# A lower bound from separate bonds, with squares for the couplings between them: one C–H σ bond and two C–N π bonds of acrylonitrile with its C2–C3 bond stretched to 1.65 Å

Acrylonitrile (C₃H₃N, SMILES C=CC#N, with its heavy atoms numbered from the left), with its C2–C3 bond stretched from 1.41 to 1.65 Å. It lies in the xy plane. Bond lengths in Å: C3–N 1.15; C2–H7 1.08. We keep 6 electrons in 6 atom-centred combinations of RHF/6-31G orbitals, and freeze the other 22. They are 1 = sp(C2→H7), 2 = s(H7), 3 = p(C3), 4 = p(N), 5 = pz(C3), 6 = pz(N). Only the Coulomb integrals (pp|qq) and the larger exchange integrals (pq|pq) are kept, and the mean field of the others is included in h. Off-diagonal elements of h that are smaller than 20 millihartree are dropped.

H = Σ h_pq E_pq + ½ Σ (pq|rs) (E_pq E_rs − δ_qr E_ps), where E_pq = a†_p↑ a_q↑ + a†_p↓ a_q↓. It is defined by these rounded integrals, in units of 5 millihartree, with h_pq = h_qp and (pq|rs) = (qp|rs) = (rs|pq). Any others are zero.
h11 = −397, h22 = −322, h33 = −436, h44 = −448, h55 = −433, h66 = −448, h12 = −84, h13 = 15, h34 = −41, h56 = −42
(11|11) = 165, (11|22) = 101, (11|33) = 57, (11|44) = 36, (11|55) = 57, (11|66) = 37, (22|22) = 164, (22|33) = 43, (22|44) = 30, (22|55) = 43, (22|66) = 30, (33|33) = 128, (33|44) = 75, (33|55) = 114, (33|66) = 73, (44|44) = 151, (44|55) = 73, (44|66) = 134, (55|55) = 127, (55|66) = 74, (66|66) = 149
(35|35) = 7, (46|46) = 8

Proved bounds are rounded outwards, the gaps between them come from the printed numbers, and a number after “at most” is rounded up. Means, estimates and other approximate numbers below are rounded one at a time, so a list of them can miss its exact total in the last digit, and one that shows as zero may just be small. The bounds and gains that are used to compare choices come from unrounded coefficients, so a proof with rounded ones can differ from them. Choices that are combined are tuned again together, so their gains do not simply add.

The aim is to bound the lowest energy E of 6 electrons from below, while solving nothing larger than two orbitals. Write E12 for E_pq with p = 1 and q = 2, n1 = E11, T12 = E12 + E21, d1 = n1 (n1 − 1)/2 for double occupation, and |X|² = X†X.

An exchange integral K = (pq|pq) contributes −½ K n_p n_q − 2K S_p·S_q + K P_pq to H, where S_p is the spin in orbital p and P_pq = (E_pq² + E_qp²)/2 moves a pair. Between fragments, count its first term as part of the Coulomb repulsion.

## Choosing the fragments

Keep together pairs of orbitals that form bonds in the Hartree–Fock state, and give each fragment the number of electrons that it has there, rounded:
A: orbitals 1 and 2, joined by h12 = −84, with two electrons
B: orbitals 3 and 4, joined by h34 = −41, with two electrons
C: orbitals 5 and 6, joined by h56 = −42, with two electrons
Solving each bond in the mean field of the rest gives occupations near m = (1.1, 0.9, 1, 1, 0.9, 1.1). The potential that these put on each orbital from the other fragments is (185, 144.7, 281.15, 275.3, 284.9, 270.7). Measure each fragment's excess of electrons Q, and each bond's dipole D, from them:
QA = n1 + n2 − 2, QB = n3 + n4 − 2, QC = n5 + n6 − 2
DA = (n1 − n2)/2 − 0.1, DB = (n3 − n4)/2, DC = (n5 − n6)/2 + 0.1

Then, with the mean field's double counting as the constant,
H = −722.18 + HA + HB + HC + W + 15 T13 − 14 S3·S5 + 7 P35 − 16 S4·S6 + 8 P46
HA = −212 n1 − 177.3 n2 + 165 d1 + 164 d2 + 101 n1 n2 − 84 T12
HB = −154.85 n3 − 172.7 n4 + 128 d3 + 151 d4 + 75 n3 n4 − 41 T34
HC = −148.1 n5 − 177.3 n6 + 127 d5 + 149 d6 + 74 n5 n6 − 42 T56
W = 41.5 QA QB + 41.75 QA QC + 17 QA DB + 16.5 QA DC + 96.625 QB QC + 10 QB DA − 9.75 QB DC + 10.5 QC DA − 9.75 QC DB + 8 DA DB + 7 DA DC + 94.5 DB DC

## A trial state

Each bond's lowest singlet comes from a 3 × 3 matrix. With the electrons created in the order of their orbitals, up before down, the fragments' states are close to
φA = 49|20⟩ + 50|↑↓⟩ − 50|↓↑⟩ + 35|02⟩, with ⟨HA⟩ ≈ −429.87 and ⟨DA²⟩ ≈ 0.40
φB = 32|20⟩ + 50|↑↓⟩ − 50|↓↑⟩ + 37|02⟩, with ⟨HB⟩ ≈ −308.50 and ⟨DB²⟩ ≈ 0.32
φC = 31|20⟩ + 50|↑↓⟩ − 50|↓↑⟩ + 39|02⟩, with ⟨HC⟩ ≈ −310.12 and ⟨DC²⟩ ≈ 0.33
From the unrounded means, their product Φ has an energy of about −1770.79. Mixing in a little of what the couplings do to it, in amounts that are tuned numerically with the whole of H, gives
ψ = (1 − 0.02 DA DB − 0.33 DB DC − 0.04 E13 + 0.03 E23 − 0.05 E31 − 0.03 E32) Φ
and summing exactly over its determinants shows that E ≤ −1775.75.

## A first bound

Each T lies between −2 and 2, so the hops between fragments contribute at least −30. Each P_pq − 2 S_p·S_q is at least −1, as its two parts act on different occupations, so the exchange contributes at least −15. W has only cross terms, and since 2xy ≥ −x² − y², it becomes a sum of squares once enough of each Q² and D² is added. What is added is subtracted from that fragment's Hamiltonian. The amounts are tuned numerically. A Q² costs nothing so long as the fragment still prefers its own number of electrons, but a D² costs its mean value, so the tuning keeps those small.

Completing squares exactly, with the last Q eliminated, confirms that
W + 97 QA² + 71.5 QB² + 71.2 QC² + DA² + 51.5 DB² + 45.6 DC² ≥ 0.
Subtract from each fragment's Hamiltonian all the terms that were added for it to complete squares, and also μQ, with μ = −20, which changes nothing as the Q add up to zero. Its lowest levels with each number of electrons, rounded down, are then these.

| fragment | 0 | 1 | 2 | 3 | 4 |
| --- | --- | --- | --- | --- | --- |
| A | −428.01 | −397.67 | −430.28 | −380.37 | −393.61 |
| B | −326.00 | −310.12 | −328.52 | −307.29 | −322.10 |
| C | −325.26 | −308.94 | −327.55 | −307.17 | −324.06 |

Adding the lowest of each gives E ≥ −722.18 − 30 − 15 − 430.28 − 328.52 − 327.55 = −1853.53.

The lower bound is at most 77.78 below the upper bound. Evaluating each nonnegative part in ψ shows where that slack lies.

| part | slack |
| --- | --- |
| the bound on the hops | 27.77 |
| the bound on the exchange | 15.00 |
| the quadratic form | 26.78 |
| fragment A, above its lowest level | 0.24 |
| fragment B, above its lowest level | 4.40 |
| fragment C, above its lowest level | 3.58 |
| rounding of the total and of the rows above | 0.01 |

## What to improve

The couplings lower the energy from Φ to ψ by only about 4.96, as they act at second order, while this bound pays for them at first order. The cure is to use squares whose large part gives zero on Φ.

For the hops, it may help to use each bond's bonding and antibonding orbitals, which are nearly full and nearly empty unless the bond is stretched. Name them after the bond, with a star for antibonding. Before normalizing, simple ones are
A = (1, 1) and A* = (1, −1) on orbitals 1 and 2, with ⟨nA*⟩ ≈ 0.03 in φA
B = (1, 1) and B* = (1, −1) on orbitals 3 and 4, with ⟨nB*⟩ ≈ 0.07 in φB
C = (1, 1) and C* = (1, −1) on orbitals 5 and 6, with ⟨nC*⟩ ≈ 0.06 in φC
Between the normalized orbitals, the hops are
7.5 T(A, B) + 7.5 T(A, B*) + 7.5 T(A*, B) + 7.5 T(A*, B*)

With the best coefficients, better squares would gain this much (computed, not proved).

| better squares for | gain |
| --- | --- |
| the hops as they stand | 24.94 |
| the hops in terms of bonding and antibonding orbitals | 26.88 |
| the exchange | 8.88 |
| the dipoles | 30.07 |

Combined with the exchange and the dipoles, the two ways of treating the hops would gain about 65.25 and 66.19 in all, when tuned together. Treat the hops in terms of bonding and antibonding orbitals, the exchange and the dipoles.

Besides rounding, two things can make a proof fall short: its tuning leaves safety margins, and it doesn't split a coupling between two fragments if either unrounded part would be under a fifth of it.

## Squares for the hops that Pauli's principle blocks

A hop τ T between two nearly full orbitals p and q can hardly act. Summing over spin, |α a_p† − τ a_q†|²/α = τ T_pq + α (2 − n_p) + (τ²/α)(2 − n_q), in which both new terms nearly vanish on Φ. Between two nearly empty orbitals, use |α a_p + τ a_q|²/α in the same way. With α tuned, and rounding up,
7.5 T(A, B) + 12.1(2 − nA) + 4.65(2 − nB) ≥ 0
7.5 T(A*, B*) + 12.9 nA* + 4.37 nB* ≥ 0

## Squares for the charge transfer

Let [Q > 0] and [Q < 0] project on too many and too few electrons in the fragment of orbital p. Removing an electron from p either starts from Q > 0 or ends at Q < 0, so, summing over spin,
|α a_p [Q > 0] + τ a_q|²/α + |α′ a_p† [Q < 0] − τ a_q†|²/α′ = τ T_pq + α n_p [Q > 0] + (τ²/α) n_q + α′ (2 − n_p) [Q < 0] + (τ²/α′)(2 − n_q).
The terms with α and α′ act only on ionized fragments, whose levels have room to come down. A hop's coefficient can be split into a part τ for each of its ends, to use the room in both fragments. With tuned values, and rounding up,
7.5 T(A, B*) + 16.4 nA [QA > 0] + 3.43 nB* + 66(2 − nA) [QA < 0] + 0.86(2 − nB*) ≥ 0
7.5 T(A*, B) + 78 nA* [QA > 0] + 0.73 nB + 13.8(2 − nA*) [QA < 0] + 4.08(2 − nB) ≥ 0

## Squares for the exchange

The spin S_p of one orbital in a bond turns the bond's singlet into its triplet. So does the anti-Hermitian spin current S_pq − S_qp, where S_pq = ½ a_p† σ a_q with σ the Pauli matrices. A combination Y of the two annihilates the singlet if, apart from its sign, the current's coefficient is the covalent amplitude divided by the sum of the ionic ones. Rounding that gives
Y3 = S3 − 0.72(S34 − S43)
Y4 = S4 + 0.72(S34 − S43)
Y6 = S6 + 0.71(S56 − S65)

For a spin S_r in another fragment, summing over components, |α Y_p + ½ τ S_r|²/α = τ S_p·S_r + α |Y_p|² + (τ²/4α) S_r², and α can grow until an excited level of p's fragment comes down to its ground state. With tuned values, and rounding up,
−14 S3·S5 + 18|Y3|² + 2.73 S5² ≥ 0
−5 S4·S6 + 6.5|Y4|² + 0.97 S6² ≥ 0
−11 S4·S6 + 17|Y6|² + 1.78 S4² ≥ 0

Removing a pair from orbital p, with b_p = a_p↓ a_p↑, either starts from Q > 0 in its fragment or ends at Q < −1. With brackets for the projectors on these, and e_p = 1 − n_p + d_p for an empty orbital, the squares |α b_p [Q > 0] + τ b_q|²/α + |α′ b_p† [Q < −1] + τ b_q†|²/α′ give, after rounding up,
3 P35 + 25 d3 [QB > 0] + 0.36 d5 + 57 e3 [QB < −1] + 0.16 e5 ≥ 0
4 P35 + 14 d5 [QC > 0] + 1.15 d3 + 35 e5 [QC < −1] + 0.46 e3 ≥ 0
8 P46 + 42 d6 [QC > 0] + 1.53 d4 + 30 e6 [QC < −1] + 2.14 e4 ≥ 0

## Squares for the dispersion

Give half of each product of two dipoles to each of its bonds. The terms of W with a dipole are then Σ D V, where the fields are
VA = 10 QB + 10.5 QC + 4 DB + 3.5 DC
VB = 17 QA − 9.75 QC + 4 DA + 47.25 DC
VC = 16.5 QA − 9.75 QB + 3.5 DA + 47.25 DB
D doesn't vanish on a bond's state φ, but the anti-Hermitian current E_pq − E_qp excites φ in nearly the same way. So R = D + y (E_pq − E_qp) nearly annihilates it, when y minimizes the length of Rφ:
RA = DA − 0.41(E12 − E21), with ⟨|RA|²⟩ ≈ 0.002 in φA
RB = DB − 0.34(E34 − E43), with ⟨|RB|²⟩ ≈ 0.003 in φB
RC = DC − 0.35(E56 − E65), with ⟨|RC|²⟩ ≈ 0.001 in φC
The current drops out of the cross term of the square w |R + V/2w|² = w |R|² + D V + V²/4w, because it commutes with V. That replaces D V by −V²/4w, a polarization energy, and subtracts w |R|² from the bond's Hamiltonian. So w can grow until that brings one of the bond's other levels down to φ. Tuning all the coefficients together gives w = 18.4 for A, w = 57.7 for B and w = 75.8 for C. What is left of W is its terms with two Q, which we call W′.

## The improved bound

Completing squares exactly, with the last Q eliminated, confirms that
W′ − VA²/73.6 − VB²/230.8 − VC²/303.2 + 21.2 QA² + 48.8 QB² + 51.7 QC² + 1.8 DA² + 9.1 DB² + 12.2 DC² ≥ 0.
Subtract from each fragment's Hamiltonian all the terms that were added for it to complete squares, and also μQ, with μ = −20, which changes nothing as the Q add up to zero. Its lowest levels with each number of electrons, rounded down, are then these.

| fragment | 0 | 1 | 2 | 3 | 4 |
| --- | --- | --- | --- | --- | --- |
| A | −308.81 | −429.34 | −431.39 | −430.32 | −305.21 |
| B | −313.98 | −299.77 | −317.93 | −316.07 | −276.04 |
| C | −312.84 | −294.09 | −316.55 | −315.38 | −302.84 |

Adding the lowest of each gives E ≥ −722.18 − 431.39 − 317.93 − 316.55 = −1788.05.

The lower bound is at most 12.30 below the upper bound. Evaluating each nonnegative part in ψ shows where that slack lies.

| part | slack |
| --- | --- |
| the squares for T(A, B) | 0.72 |
| the squares for T(A, B*) | 1.05 |
| the squares for T(A*, B) | 1.03 |
| the squares for T(A*, B*) | 0.63 |
| the squares for S3·S5 | 1.37 |
| the squares for P35 | 0.39 |
| the squares for S4·S6 | 1.39 |
| the squares for P46 | 0.59 |
| the square with RA | 0.13 |
| the square with RB | 1.08 |
| the square with RC | 0.55 |
| the quadratic form | 2.14 |
| fragment A, above its lowest level | 0.13 |
| fragment B, above its lowest level | 0.64 |
| fragment C, above its lowest level | 0.44 |
| rounding of the total and of the rows above | 0.02 |

## Result

So −1788.05 ≤ E ≤ −1775.75 is proved for this Hamiltonian. The window is 12.30 wide (about 62 millihartree). Diagonalizing in floating point gives E ≈ −1777.08, which isn't part of the proof.

# The same method for one C–H σ bond and two C–N π bonds of acrylonitrile with its C2–C3 bond stretched to 2.35 Å

Acrylonitrile (C₃H₃N, SMILES C=CC#N, with its heavy atoms numbered from the left), with its C2–C3 bond stretched from 1.41 to 2.35 Å. It lies in the xy plane. Bond lengths in Å: C3–N 1.15; C2–H7 1.08. We keep 6 electrons in 6 atom-centred combinations of RHF/6-31G orbitals, and freeze the other 22. They are 1 = sp(C2→H7), 2 = s(H7), 3 = p(C3), 4 = p(N), 5 = pz(C3), 6 = pz(N). Only the Coulomb integrals (pp|qq) and the larger exchange integrals (pq|pq) are kept, and the mean field of the others is included in h. Off-diagonal elements of h that are smaller than 20 millihartree are dropped.

H = Σ h_pq E_pq + ½ Σ (pq|rs) (E_pq E_rs − δ_qr E_ps), where E_pq = a†_p↑ a_q↑ + a†_p↓ a_q↓. It is defined by these rounded integrals, in units of 5 millihartree, with h_pq = h_qp and (pq|rs) = (qp|rs) = (rs|pq). Any others are zero.
h11 = −374, h22 = −303, h33 = −401, h44 = −433, h55 = −401, h66 = −433, h12 = −83, h13 = 4, h34 = −40, h56 = −40
(11|11) = 166, (11|22) = 100, (11|33) = 43, (11|44) = 29, (11|55) = 43, (11|66) = 29, (22|22) = 164, (22|33) = 35, (22|44) = 25, (22|55) = 34, (22|66) = 25, (33|33) = 126, (33|44) = 74, (33|55) = 113, (33|66) = 72, (44|44) = 150, (44|55) = 72, (44|66) = 135, (55|55) = 126, (55|66) = 74, (66|66) = 150
(35|35) = 7, (46|46) = 8

The aim is to bound the lowest energy E of 6 electrons from below, while solving nothing larger than two orbitals.

## Choosing the fragments

Keep together pairs of orbitals that form bonds in the Hartree–Fock state, and give each fragment the number of electrons that it has there, rounded:
A: orbitals 1 and 2, joined by h12 = −83, with two electrons
B: orbitals 3 and 4, joined by h34 = −40, with two electrons
C: orbitals 5 and 6, joined by h56 = −40, with two electrons
Solving each bond in the mean field of the rest gives occupations near m = (1.2, 0.8, 0.9, 1.1, 0.9, 1.1). The potential that these put on each orbital from the other fragments is (141.2, 117.1, 257.35, 263.7, 256.55, 263.7). Measure each fragment's excess of electrons Q, and each bond's dipole D, from them:
QA = n1 + n2 − 2, QB = n3 + n4 − 2, QC = n5 + n6 − 2
DA = (n1 − n2)/2 − 0.2, DB = (n3 − n4)/2 + 0.1, DC = (n5 − n6)/2 + 0.1

Then, with the mean field's double counting as the constant,
H = −652.885 + HA + HB + HC + W + 4 T13 − 14 S3·S5 + 7 P35 − 16 S4·S6 + 8 P46
HA = −232.8 n1 − 185.9 n2 + 166 d1 + 164 d2 + 100 n1 n2 − 83 T12
HB = −143.65 n3 − 169.3 n4 + 126 d3 + 150 d4 + 74 n3 n4 − 40 T34
HC = −144.45 n5 − 169.3 n6 + 126 d5 + 150 d6 + 74 n5 n6 − 40 T56
W = 33 QA QB + 32.75 QA QC + 12 QA DB + 11.5 QA DC + 96.125 QB QC + 6 QB DA − 10.75 QB DC + 6.5 QC DA − 10.75 QC DB + 4 DA DB + 5 DA DC + 96.5 DB DC

## A trial state

Each bond's lowest singlet comes from a 3 × 3 matrix. With the electrons created in the order of their orbitals, up before down, the fragments' states are close to
φA = 50|20⟩ + 48|↑↓⟩ − 48|↓↑⟩ + 32|02⟩, with ⟨HA⟩ ≈ −459.56 and ⟨DA²⟩ ≈ 0.40
φB = 30|20⟩ + 50|↑↓⟩ − 50|↓↑⟩ + 39|02⟩, with ⟨HB⟩ ≈ −293.60 and ⟨DB²⟩ ≈ 0.32
φC = 30|20⟩ + 50|↑↓⟩ − 50|↓↑⟩ + 38|02⟩, with ⟨HC⟩ ≈ −294.35 and ⟨DC²⟩ ≈ 0.31
From the unrounded means, their product Φ has an energy of about −1700.35. Mixing in a little of what the couplings do to it, in amounts that are tuned numerically with the whole of H, gives
ψ = (1 − 0.35 DB DC) Φ
and summing exactly over its determinants shows that E ≤ −1704.18.

## A first bound

Each T lies between −2 and 2, so the hops between fragments contribute at least −8. Each P_pq − 2 S_p·S_q is at least −1, as its two parts act on different occupations, so the exchange contributes at least −15.

Completing squares exactly, with the last Q eliminated, confirms that
W + 94.1 QA² + 70.4 QB² + 70.5 QC² + 0.6 DA² + 48.2 DB² + 51.4 DC² ≥ 0.
Subtract from each fragment's Hamiltonian all the terms that were added for it to complete squares, and also μQ, with μ = −13, which changes nothing as the Q add up to zero. Its lowest levels with each number of electrons, rounded down, are then these.

| fragment | 0 | 1 | 2 | 3 | 4 |
| --- | --- | --- | --- | --- | --- |
| A | −402.43 | −402.85 | −459.80 | −430.28 | −457.83 |
| B | −308.09 | −293.21 | −312.01 | −293.56 | −309.99 |
| C | −308.52 | −294.40 | −314.25 | −295.77 | −312.02 |

Adding the lowest of each gives E ≥ −652.885 − 8 − 15 − 459.8 − 312.01 − 314.25 = −1761.945.

The lower bound is at most 57.77 below the upper bound.

| part | slack |
| --- | --- |
| the bound on the hops | 8.00 |
| the bound on the exchange | 15.00 |
| the quadratic form | 25.92 |
| fragment A, above its lowest level | 0.00 |
| fragment B, above its lowest level | 4.07 |
| fragment C, above its lowest level | 4.76 |
| rounding of the total and of the rows above | 0.02 |

## What to improve

The couplings lower the energy from Φ to ψ by only about 3.83, as they act at second order, while this bound pays for them at first order.

For the hops, it may help to use each bond's bonding and antibonding orbitals, which are nearly full and nearly empty unless the bond is stretched. Before normalizing, simple ones are
A = (4, 3) and A* = (3, −4) on orbitals 1 and 2, with ⟨nA*⟩ ≈ 0.02 in φA
B = (1, 1) and B* = (1, −1) on orbitals 3 and 4, with ⟨nB*⟩ ≈ 0.07 in φB
C = (1, 1) and C* = (1, −1) on orbitals 5 and 6, with ⟨nC*⟩ ≈ 0.07 in φC
Between the normalized orbitals, the hops are
(16/√50) T(A, B) + (16/√50) T(A, B*) + (12/√50) T(A*, B) + (12/√50) T(A*, B*)

With the best coefficients, better squares would gain this much (computed, not proved).

| better squares for | gain |
| --- | --- |
| the hops as they stand | 7.52 |
| the hops in terms of bonding and antibonding orbitals | 7.65 |
| the exchange | 8.29 |
| the dipoles | 30.90 |

Combined with the exchange and the dipoles, the two ways of treating the hops would gain about 49.13 and 49.31 in all, when tuned together. Treat the hops in terms of bonding and antibonding orbitals, the exchange and the dipoles.

## Squares for the hops that Pauli's principle blocks

With α tuned, and rounding up,
(16/√50) T(A, B) + 2.4(2 − nA) + 2.14(2 − nB) ≥ 0
(12/√50) T(A*, B*) + 1.7 nA* + 1.7 nB* ≥ 0

## Squares for the charge transfer

With tuned values, and rounding up,
(16/√50) T(A, B*) + 6.6 nA [QA > 0] + 0.78 nB* + 84(2 − nA) [QA < 0] + 0.07(2 − nB*) ≥ 0
(12/√50) T(A*, B) + 60 nA* [QA > 0] + 0.05 nB + 5.3(2 − nA*) [QA < 0] + 0.55(2 − nB) ≥ 0

## Squares for the exchange

The spin S_p of one orbital in a bond turns the bond's singlet into its triplet. So does the anti-Hermitian spin current S_pq − S_qp, where S_pq = ½ a_p† σ a_q with σ the Pauli matrices. A combination Y of the two annihilates the singlet if, apart from its sign, the current's coefficient is the covalent amplitude divided by the sum of the ionic ones. Rounding that gives
Y3 = S3 − 0.72(S34 − S43)
Y6 = S6 + 0.74(S56 − S65)

With tuned values, and rounding up,
−14 S3·S5 + 22|Y3|² + 2.23 S5² ≥ 0
−16 S4·S6 + 19.7|Y6|² + 3.25 S4² ≥ 0

Removing a pair from orbital p, with b_p = a_p↓ a_p↑, either starts from Q > 0 in its fragment or ends at Q < −1. With brackets for the projectors on these, and e_p = 1 − n_p + d_p for an empty orbital, the squares |α b_p [Q > 0] + τ b_q|²/α + |α′ b_p† [Q < −1] + τ b_q†|²/α′ give
4 P35 + 25 d3 [QB > 0] + 0.64 d5 + 21 e3 [QB < −1] + 0.77 e5 ≥ 0
3 P35 + 16 d5 [QC > 0] + 0.57 d3 + 15 e5 [QC < −1] + 0.6 e3 ≥ 0
3 P46 + 22 d4 [QB > 0] + 0.41 d6 + 20 e4 [QB < −1] + 0.45 e6 ≥ 0
5 P46 + 35 d6 [QC > 0] + 0.72 d4 + 35 e6 [QC < −1] + 0.72 e4 ≥ 0

## Squares for the dispersion

The terms of W with a dipole are then Σ D V, where the fields are
VA = 6 QB + 6.5 QC + 2 DB + 2.5 DC
VB = 12 QA − 10.75 QC + 2 DA + 48.25 DC
VC = 11.5 QA − 10.75 QB + 2.5 DA + 48.25 DB
D doesn't vanish on a bond's state φ, but the anti-Hermitian current E_pq − E_qp excites φ in nearly the same way. So R = D + y (E_pq − E_qp) nearly annihilates it, when y minimizes the length of Rφ:
RA = DA − 0.41(E12 − E21), with ⟨|RA|²⟩ ≈ 0.001 in φA
RB = DB − 0.34(E34 − E43), with ⟨|RB|²⟩ ≈ 0.001 in φB
RC = DC − 0.34(E56 − E65), with ⟨|RC|²⟩ ≈ 0.002 in φC
Tuning all the coefficients together gives w = 25.9 for A, w = 65.2 for B and w = 64.2 for C.

## The improved bound

Completing squares exactly, with the last Q eliminated, confirms that
W′ − VA²/103.6 − VB²/260.8 − VC²/256.8 + 49.8 QA² + 53.7 QB² + 52.7 QC² + 0.9 DA² + 10 DB² + 9.8 DC² ≥ 0.
Subtract from each fragment's Hamiltonian all the terms that were added for it to complete squares, and also μQ, with μ = −16, which changes nothing as the Q add up to zero. Its lowest levels with each number of electrons, rounded down, are then these.

| fragment | 0 | 1 | 2 | 3 | 4 |
| --- | --- | --- | --- | --- | --- |
| A | −415.68 | −458.96 | −460.05 | −458.32 | −412.28 |
| B | −295.40 | −281.22 | −299.92 | −299.16 | −290.81 |
| C | −294.76 | −282.96 | −299.94 | −298.67 | −287.09 |

Adding the lowest of each gives E ≥ −652.885 − 460.05 − 299.92 − 299.94 = −1712.795.

The lower bound is at most 8.62 below the upper bound.

| part | slack |
| --- | --- |
| the squares for T(A, B) | 0.22 |
| the squares for T(A, B*) | 0.20 |
| the squares for T(A*, B) | 0.14 |
| the squares for T(A*, B*) | 0.17 |
| the squares for S3·S5 | 1.13 |
| the squares for P35 | 0.43 |
| the squares for S4·S6 | 1.63 |
| the squares for P46 | 0.38 |
| the square with RA | 0.06 |
| the square with RB | 0.78 |
| the square with RC | 0.87 |
| the quadratic form | 0.91 |
| fragment A, above its lowest level | 0.02 |
| fragment B, above its lowest level | 0.54 |
| fragment C, above its lowest level | 1.13 |
| rounding of the total and of the rows above | 0.01 |

## Result

So, rounding outwards, −1712.80 ≤ E ≤ −1704.18 is proved for this Hamiltonian. The window is 8.62 wide (about 43 millihartree). Diagonalizing in floating point gives E ≈ −1705.69, which isn't part of the proof.

# The same method for one C–H σ bond and two C–N π bonds of acrylonitrile with its C2–C3 bond stretched to 3.45 Å

Acrylonitrile (C₃H₃N, SMILES C=CC#N, with its heavy atoms numbered from the left), with its C2–C3 bond stretched from 1.41 to 3.45 Å. It lies in the xy plane. Bond lengths in Å: C3–N 1.15; C2–H7 1.08. We keep 6 electrons in 6 atom-centred combinations of RHF/6-31G orbitals, and freeze the other 22. They are 1 = sp(C2→H7), 2 = s(H7), 3 = p(C3), 4 = p(N), 5 = pz(C3), 6 = pz(N). Only the Coulomb integrals (pp|qq) and the larger exchange integrals (pq|pq) are kept, and the mean field of the others is included in h.

H = Σ h_pq E_pq + ½ Σ (pq|rs) (E_pq E_rs − δ_qr E_ps), where E_pq = a†_p↑ a_q↑ + a†_p↓ a_q↓. It is defined by these rounded integrals, in units of 5 millihartree, with h_pq = h_qp and (pq|rs) = (qp|rs) = (rs|pq). Any others are zero.
h11 = −353, h22 = −285, h33 = −360, h44 = −410, h55 = −360, h66 = −410, h12 = −81, h34 = −40, h56 = −40
(11|11) = 165, (11|22) = 99, (11|33) = 30, (11|44) = 23, (11|55) = 30, (11|66) = 23, (22|22) = 164, (22|33) = 26, (22|44) = 20, (22|55) = 26, (22|66) = 20, (33|33) = 125, (33|44) = 74, (33|55) = 112, (33|66) = 72, (44|44) = 149, (44|55) = 72, (44|66) = 134, (55|55) = 125, (55|66) = 74, (66|66) = 149
(35|35) = 7, (46|46) = 8

The aim is to bound the lowest energy E of 6 electrons from below, while solving nothing larger than two orbitals.

## Choosing the fragments

Keep together pairs of orbitals that form bonds in the Hartree–Fock state, and give each fragment the number of electrons that it has there, rounded:
A: orbitals 1 and 2, joined by h12 = −81, with two electrons
B: orbitals 3 and 4, joined by h34 = −40, with two electrons
C: orbitals 5 and 6, joined by h56 = −40, with two electrons
Solving each bond in the mean field of the rest gives occupations near m = (1.2, 0.8, 0.9, 1.1, 0.9, 1.1). The potential that these put on each orbital from the other fragments is (104.6, 90.8, 233.65, 251.4, 233.65, 251.4). Measure each fragment's excess of electrons Q, and each bond's dipole D, from them:
QA = n1 + n2 − 2, QB = n3 + n4 − 2, QC = n5 + n6 − 2
DA = (n1 − n2)/2 − 0.2, DB = (n3 − n4)/2 + 0.1, DC = (n5 − n6)/2 + 0.1

Then, with the mean field's double counting as the constant,
H = −585.905 + HA + HB + HC + W − 14 S3·S5 + 7 P35 − 16 S4·S6 + 8 P46
HA = −248.4 n1 − 194.2 n2 + 165 d1 + 164 d2 + 99 n1 n2 − 81 T12
HB = −126.35 n3 − 158.6 n4 + 125 d3 + 149 d4 + 74 n3 n4 − 40 T34
HC = −126.35 n5 − 158.6 n6 + 125 d5 + 149 d6 + 74 n5 n6 − 40 T56
W = 24.75 QA QB + 24.75 QA QC + 6.5 QA DB + 6.5 QA DC + 95.625 QB QC + 3.5 QB DA − 10.75 QB DC + 3.5 QC DA − 10.75 QC DB + DA DB + DA DC + 94.5 DB DC

## A trial state

Each bond's lowest singlet comes from a 3 × 3 matrix. With the electrons created in the order of their orbitals, up before down, the fragments' states are close to
φA = 50|20⟩ + 46|↑↓⟩ − 46|↓↑⟩ + 29|02⟩, with ⟨HA⟩ ≈ −481.94 and ⟨DA²⟩ ≈ 0.39
φB = 29|20⟩ + 50|↑↓⟩ − 50|↓↑⟩ + 40|02⟩, with ⟨HB⟩ ≈ −266.53 and ⟨DB²⟩ ≈ 0.32
φC = 29|20⟩ + 50|↑↓⟩ − 50|↓↑⟩ + 40|02⟩, with ⟨HC⟩ ≈ −266.53 and ⟨DC²⟩ ≈ 0.32
From the unrounded means, their product Φ has an energy of about −1600.91. Mixing in a little of what the couplings do to it, in amounts that are tuned numerically with the whole of H, gives
ψ = (1 − 0.34 DB DC) Φ
and summing exactly over its determinants shows that E ≤ −1604.63.

## A first bound

Each P_pq − 2 S_p·S_q is at least −1, as its two parts act on different occupations, so the exchange contributes at least −15.

Completing squares exactly, with the last Q eliminated, confirms that
W + 79.6 QA² + 70.4 QB² + 70.4 QC² + 0.1 DA² + 48.6 DB² + 48.6 DC² ≥ 0.
Subtract from each fragment's Hamiltonian all the terms that were added for it to complete squares, and also μQ, with μ = 0, which changes nothing as the Q add up to zero. Its lowest levels with each number of electrons, rounded down, are then these.

| fragment | 0 | 1 | 2 | 3 | 4 |
| --- | --- | --- | --- | --- | --- |
| A | −318.41 | −386.34 | −481.99 | −466.28 | −478.61 |
| B | −282.09 | −267.07 | −285.14 | −265.47 | −281.99 |
| C | −282.09 | −267.07 | −285.14 | −265.47 | −281.99 |

Adding the lowest of each gives E ≥ −585.905 − 15 − 481.99 − 285.14 − 285.14 = −1653.175.

The lower bound is at most 48.55 below the upper bound.

| part | slack |
| --- | --- |
| the bound on the exchange | 15.00 |
| the quadratic form | 25.23 |
| fragment A, above its lowest level | 0.01 |
| fragment B, above its lowest level | 4.15 |
| fragment C, above its lowest level | 4.15 |
| rounding of the total and of the rows above | 0.01 |

## What to improve

The couplings lower the energy from Φ to ψ by only about 3.72, as they act at second order, while this bound pays for them at first order.

With the best coefficients, better squares would gain this much (computed, not proved).

| better squares for | gain |
| --- | --- |
| the exchange | 8.39 |
| the dipoles | 30.55 |

Treat the exchange and the dipoles. Together they could gain about 41.24.

## Squares for the exchange

The spin S_p of one orbital in a bond turns the bond's singlet into its triplet. So does the anti-Hermitian spin current S_pq − S_qp, where S_pq = ½ a_p† σ a_q with σ the Pauli matrices. A combination Y of the two annihilates the singlet if, apart from its sign, the current's coefficient is the covalent amplitude divided by the sum of the ionic ones. Rounding that gives
Y3 = S3 − 0.72(S34 − S43)
Y4 = S4 + 0.72(S34 − S43)
Y5 = S5 − 0.72(S56 − S65)
Y6 = S6 + 0.72(S56 − S65)

With tuned values, and rounding up,
−7 S3·S5 + 9|Y3|² + 1.37 S5² ≥ 0
−7 S3·S5 + 8.9|Y5|² + 1.38 S3² ≥ 0
−8 S4·S6 + 10|Y4|² + 1.6 S6² ≥ 0
−8 S4·S6 + 10|Y6|² + 1.6 S4² ≥ 0

Removing a pair from orbital p, with b_p = a_p↓ a_p↑, either starts from Q > 0 in its fragment or ends at Q < −1. With brackets for the projectors on these, and e_p = 1 − n_p + d_p for an empty orbital, the squares |α b_p [Q > 0] + τ b_q|²/α + |α′ b_p† [Q < −1] + τ b_q†|²/α′ give
4 P35 + 18 d3 [QB > 0] + 0.89 d5 + 33 e3 [QB < −1] + 0.49 e5 ≥ 0
3 P35 + 15 d5 [QC > 0] + 0.6 d3 + 25 e5 [QC < −1] + 0.36 e3 ≥ 0
4 P46 + 30 d4 [QB > 0] + 0.54 d6 + 16 e4 [QB < −1] + e6 ≥ 0
4 P46 + 29 d6 [QC > 0] + 0.56 d4 + 17 e6 [QC < −1] + 0.95 e4 ≥ 0

## Squares for the dispersion

The terms of W with a dipole are then Σ D V, where the fields are
VA = 3.5 QB + 3.5 QC + 0.5 DB + 0.5 DC
VB = 6.5 QA − 10.75 QC + 0.5 DA + 47.25 DC
VC = 6.5 QA − 10.75 QB + 0.5 DA + 47.25 DB
D doesn't vanish on a bond's state φ, but the anti-Hermitian current E_pq − E_qp excites φ in nearly the same way. So R = D + y (E_pq − E_qp) nearly annihilates it, when y minimizes the length of Rφ:
RA = DA − 0.41(E12 − E21), with ⟨|RA|²⟩ ≈ 0.002 in φA
RB = DB − 0.34(E34 − E43), with ⟨|RB|²⟩ ≈ 0.002 in φB
RC = DC − 0.34(E56 − E65), with ⟨|RC|²⟩ ≈ 0.002 in φC
Tuning all the coefficients together gives w = 1.5 for A, w = 67.1 for B and w = 67.1 for C.

## The improved bound

Completing squares exactly, with the last Q eliminated, confirms that
W′ − VA²/6 − VB²/268.4 − VC²/268.4 + 38.7 QA² + 54 QB² + 55.9 QC² + 0.1 DA² + 8.9 DB² + 8.9 DC² ≥ 0.
Subtract from each fragment's Hamiltonian all the terms that were added for it to complete squares, and also μQ, with μ = −1, which changes nothing as the Q add up to zero. Its lowest levels with each number of electrons, rounded down, are then these.

| fragment | 0 | 1 | 2 | 3 | 4 |
| --- | --- | --- | --- | --- | --- |
| A | −156.87 | −346.45 | −481.99 | −424.39 | −313.07 |
| B | −269.07 | −252.39 | −272.01 | −270.38 | −263.82 |
| C | −269.85 | −254.40 | −272.07 | −270.65 | −267.69 |

Adding the lowest of each gives E ≥ −585.905 − 481.99 − 272.01 − 272.07 = −1611.975.

The lower bound is at most 7.35 below the upper bound.

| part | slack |
| --- | --- |
| the squares for S3·S5 | 1.38 |
| the squares for P35 | 0.36 |
| the squares for S4·S6 | 1.60 |
| the squares for P46 | 0.47 |
| the square with RA | 0.02 |
| the square with RB | 0.72 |
| the square with RC | 0.72 |
| the quadratic form | 0.40 |
| fragment A, above its lowest level | 0.01 |
| fragment B, above its lowest level | 0.83 |
| fragment C, above its lowest level | 0.84 |

## Result

So, rounding outwards, −1611.98 ≤ E ≤ −1604.63 is proved for this Hamiltonian. The window is 7.35 wide (about 37 millihartree). Diagonalizing in floating point gives E ≈ −1606.04, which isn't part of the proof.